Three Coulomb attractions of strengths 2, 4 and 3 between masses 1, 3 and ∞

In the 3D continuum (ħ = 1), three particles with masses 1, 3 and ∞ have
H = p₁²/2 + p₂²/6 − 2/r₁₂ − 4/r₁₃ − 3/r₂₃.
E is the bottom of the spectrum, with particle 3 fixed.

Final and intermediate bounds are rounded outwards (lower ones down, upper ones up), with their coefficients rounded in the safe direction and the minima after the result to the nearest. Gaps come from the printed bounds.

1. Pairs. If the momentum k is conjugate to a separation r, then ak² − g/r is a hydrogen atom, so at least −g²/(4a). A sum of such terms is at least the sum of their minima. If each particle splits its kinetic energy equally among its pairs, they get a = 1/3, 1/4, 1/12, and E ≥ −(4/(1/3) + 16/(1/4) + 9/(1/12))/4 = −46.

2. Better shares. Each of these momenta is conjugate to its pair's separation, and is squared using p₃ as a name for −p₁ − p₂:
k₁₂ = 0.8p₁ − p₂/5, k₁₂² = 0.8p₁² + p₂²/5 − 0.16p₃²
k₁₃ = 0.96p₁ − p₃/25, k₁₃² = 0.96p₁² − 0.0384p₂² + p₃²/25
k₂₃ = 0.9p₂ − p₃/10, k₂₃² = −0.09p₁² + 0.9p₂² + p₃²/10
The kinetic energy is at least 0.193k₁₂² + 0.374k₁₃² + 0.158k₂₃², term by term:
p₁²: 0.8·0.193 + 0.96·0.374 − 0.09·0.158 ≤ 1/2
p₂²: 0.2·0.193 − 0.0384·0.374 + 0.9·0.158 ≤ 1/6
p₃²: −0.16·0.193 + 0.04·0.374 + 0.1·0.158 ≤ 0
So E ≥ −(4/0.193 + 16/0.374 + 9/0.158)/4 ≥ −30.12.

3. Local energy. The positive ψ = exp(−3r₁₂/2 − 4r₁₃ − 9r₂₃) cancels every 1/r, and by Barta's inequality E is at least the least value of
Hψ/ψ = −3/2 − 8 − 27/2 − 6·cos θ₁ − (9/2)·cos θ₂,
where θᵢ is the triangle's angle at i. The cosine terms are largest on a line with particle 3 in the middle, where they give 6 + 9/2 = 21/2. So E ≥ −33.5.

4. A trial state. Any state's mean energy bounds E from above. Put r₁₂ = x + y, r₁₃ = x + z, r₂₃ = y + z, with volume r₁₂r₁₃r₂₃ dx dy dz. For the weight exp(−αx − βy − γz), let Π = αβγ. In units of 1/Π³, the overlap (the integral of 1) is 2(α + β + γ)(αβ + αγ + βγ) − 4Π, and the integral of 1/r₁₂ is 2α²β² + (α + β + γ)Π. By parts, ψ = e^(−F) has ⟨p²⟩ = ⟨∇²F⟩/2. Take ψ = exp(−r₁₂/2 − 2r₁₃ − 9r₂₃/2).
ψ² has (α, β, γ) = (5, 10, 13), Π = 650 and overlap 2·28·245 − 4·650 = 11120. 1/r₁₂ gives 2·50² + 18200 = 23200, 1/r₁₃ gives 2·65² + 18200 = 26650 and 1/r₂₃ gives 2·130² + 18200 = 52000.
Then p₁² gives (1/2)·23200 + 2·26650 = 64900 and p₂² gives (1/2)·23200 + (9/2)·52000 = 245600. The kinetic energy is (1/2)·64900 + (1/6)·245600 = 220150/3 and the net attraction is 2·23200 + 4·26650 + 3·52000 = 309000.
Multiplying the exponents by λ gives ⟨H⟩ ≤ 6.5993λ² − 27.787λ. At λ ≈ 2.105, E ≤ −27.787²/(4·6.5993) ≤ −29.24.

Result: −30.12 ≤ E ≤ −29.24. Relative to the trial state's total binding, 29.24, the gaps are 57.3% (equal shares), 3.0% (tuned shares) and 14.6% (local energy). A large basis gives −29.32 (uncertified), 0.8 above the lower bound and 0.08 below the upper.

In the trial state at λ = 2.105, ⟨p₁²⟩ ≈ 25.861, ⟨p₂²⟩ ≈ 97.865 and ⟨p₃²⟩ ≈ 114.48. The pair terms of step 2 then average:
12: 0.193·21.945 − 2·4.3917 ≈ −4.55, against the minimum −5.18
13: 0.374·25.648 − 4·5.0448 ≈ −10.59, against the minimum −10.70
23: 0.158·97.199 − 3·9.8435 ≈ −14.17, against the minimum −14.24

Second case. Three particles with masses 1, 3 and ∞ have
H = p₁²/2 + p₂²/6 − 2/r₁₂ − 6/r₁₃ − 1/r₂₃.

1. Pairs. If each particle splits its kinetic energy equally among its pairs, they get a = 1/3, 1/4, 1/12, and E ≥ −(4/(1/3) + 36/(1/4) + 1/(1/12))/4 = −42.

2. Better shares. Each of these momenta is conjugate to its pair's separation, and is squared using p₃ as a name for −p₁ − p₂:
k₁₂ = 0.42p₁ − 0.58p₂, k₁₂² = 0.42p₁² + 0.58p₂² − 0.2436p₃²
k₁₃ = 0.9p₁ − p₃/10, k₁₃² = 0.9p₁² − 0.09p₂² + p₃²/10
k₂₃ = 0.9p₂ − p₃/10, k₂₃² = −0.09p₁² + 0.9p₂² + p₃²/10
The kinetic energy is at least 0.224k₁₂² + 0.459k₁₃² + 0.0866k₂₃², term by term:
p₁²: 0.42·0.224 + 0.9·0.459 − 0.09·0.0866 ≤ 1/2
p₂²: 0.58·0.224 − 0.09·0.459 + 0.9·0.0866 ≤ 1/6
p₃²: −0.2436·0.224 + 0.1·0.459 + 0.1·0.0866 ≤ 0
So E ≥ −(4/0.224 + 36/0.459 + 1/0.0866)/4 ≥ −26.96.

3. Local energy. The positive ψ = exp(−3r₁₂/2 − 6r₁₃ − 3r₂₃) cancels every 1/r, and by Barta's inequality E is at least the least value of
Hψ/ψ = −3/2 − 18 − 3/2 − 9·cos θ₁ − (3/2)·cos θ₂,
where θᵢ is the triangle's angle at i. The cosine terms are largest on a line with particle 3 in the middle, where they give 9 + 3/2 = 21/2. So E ≥ −31.5.

4. A trial state. Take ψ = exp(−r₁₂/2 − 3r₁₃ − 5r₂₃/2).
ψ² has (α, β, γ) = (7, 6, 11), Π = 462 and overlap 2·24·185 − 4·462 = 7032. 1/r₁₂ gives 2·42² + 11088 = 14616, 1/r₁₃ gives 2·77² + 11088 = 22946 and 1/r₂₃ gives 2·66² + 11088 = 19800.
Then p₁² gives (1/2)·14616 + 3·22946 = 76146 and p₂² gives (1/2)·14616 + (5/2)·19800 = 56808. The kinetic energy is (1/2)·76146 + (1/6)·56808 = 47541 and the net attraction is 2·14616 + 6·22946 + 19800 = 186708.
Multiplying the exponents by λ gives ⟨H⟩ ≤ 6.7607λ² − 26.551λ. At λ ≈ 1.964, E ≤ −26.551²/(4·6.7607) ≤ −26.06.

Result: −26.96 ≤ E ≤ −26.06. Relative to the trial state's total binding, 26.06, the gaps are 61.2% (equal shares), 3.5% (tuned shares) and 20.9% (local energy). A large basis gives −26.19 (uncertified).

In the trial state at λ = 1.964, ⟨p₁²⟩ ≈ 41.769, ⟨p₂²⟩ ≈ 31.161 and ⟨p₃²⟩ ≈ 64.912. The pair terms of step 2 then average:
12: 0.224·19.804 − 2·4.0822 ≈ −3.73, against the minimum −4.46
13: 0.459·41.279 − 6·6.4087 ≈ −19.51, against the minimum −19.61
23: 0.0866·30.777 − 5.5300 ≈ −2.86, against the minimum −2.89

Third case. Three particles with masses 1, 3 and ∞ have
H = p₁²/2 + p₂²/6 − 3/r₁₂ − 1/r₁₃ − 2/r₂₃.

1. Pairs. If each particle splits its kinetic energy equally among its pairs, they get a = 1/3, 1/4, 1/12, and E ≥ −(9/(1/3) + 1/(1/4) + 4/(1/12))/4 = −19.75.

2. Better shares. Each of these momenta is conjugate to its pair's separation, and is squared using p₃ as a name for −p₁ − p₂:
k₁₂ = 5p₁/6 − p₂/6, k₁₂² = 5p₁²/6 + p₂²/6 − 5p₃²/36
k₁₃ = 0.9p₁ − p₃/10, k₁₃² = 0.9p₁² − 0.09p₂² + p₃²/10
k₂₃ = 2p₂/3 − p₃/3, k₂₃² = −2p₁²/9 + 2p₂²/3 + p₃²/3
The kinetic energy is at least 0.475k₁₂² + 0.153k₁₃² + 0.151k₂₃², term by term:
p₁²: (5/6)·0.475 + 0.9·0.153 − (2/9)·0.151 ≤ 1/2
p₂²: (1/6)·0.475 − 0.09·0.153 + (2/3)·0.151 ≤ 1/6
p₃²: −(5/36)·0.475 + 0.1·0.153 + (1/3)·0.151 ≤ 0
So E ≥ −(9/0.475 + 1/0.153 + 4/0.151)/4 ≥ −13.00.

3. Local energy. The positive ψ = exp(−9r₁₂/4 − r₁₃ − 6r₂₃) cancels every 1/r, and by Barta's inequality E is at least the least value of
Hψ/ψ = −27/8 − 1/2 − 6 − (9/4)·cos θ₁ − (9/2)·cos θ₂,
where θᵢ is the triangle's angle at i. The cosine terms are largest on a line with particle 3 in the middle, where they give 9/2 + 9/4 = 27/4. So E ≥ −16.63.

4. A trial state. Take ψ = exp(−r₁₂ − 3r₁₃/2 − 9r₂₃/2).
ψ² has (α, β, γ) = (5, 11, 12), Π = 660 and overlap 2·28·247 − 4·660 = 11192. 1/r₁₂ gives 2·55² + 18480 = 24530, 1/r₁₃ gives 2·60² + 18480 = 25680 and 1/r₂₃ gives 2·132² + 18480 = 53328.
Then p₁² gives 24530 + (3/2)·25680 = 63050 and p₂² gives 24530 + (9/2)·53328 = 264506. The kinetic energy is (1/2)·63050 + (1/6)·264506 = 226828/3 and the net attraction is 3·24530 + 25680 + 2·53328 = 205926.
Multiplying the exponents by λ gives ⟨H⟩ ≤ 6.7557λ² − 18.399λ. At λ ≈ 1.362, E ≤ −18.399²/(4·6.7557) ≤ −12.52.

Result: −13.00 ≤ E ≤ −12.52. Relative to the trial state's total binding, 12.52, the gaps are 57.7% (equal shares), 3.8% (tuned shares) and 32.8% (local energy). A large basis gives −12.62 (uncertified).

Since ⟨k²⟩ ≥ ⟨1/r⟩², step 2 also shows that the true ground state has Σ a(⟨1/r⟩ − g/(2a))² ≤ 13.00 − 12.52 = 0.48. Hence
⟨1/r₁₂⟩ lies within √(0.48/0.475) of 3/(2·0.475), so between 2.15 and 4.17; the trial state has 2.99.
⟨1/r₁₃⟩ lies within √(0.48/0.153) of 1/(2·0.153), so between 1.49 and 5.04; the trial state has 3.13.
⟨1/r₂₃⟩ lies within √(0.48/0.151) of 2/(2·0.151), so between 4.83 and 8.41; the trial state has 6.49.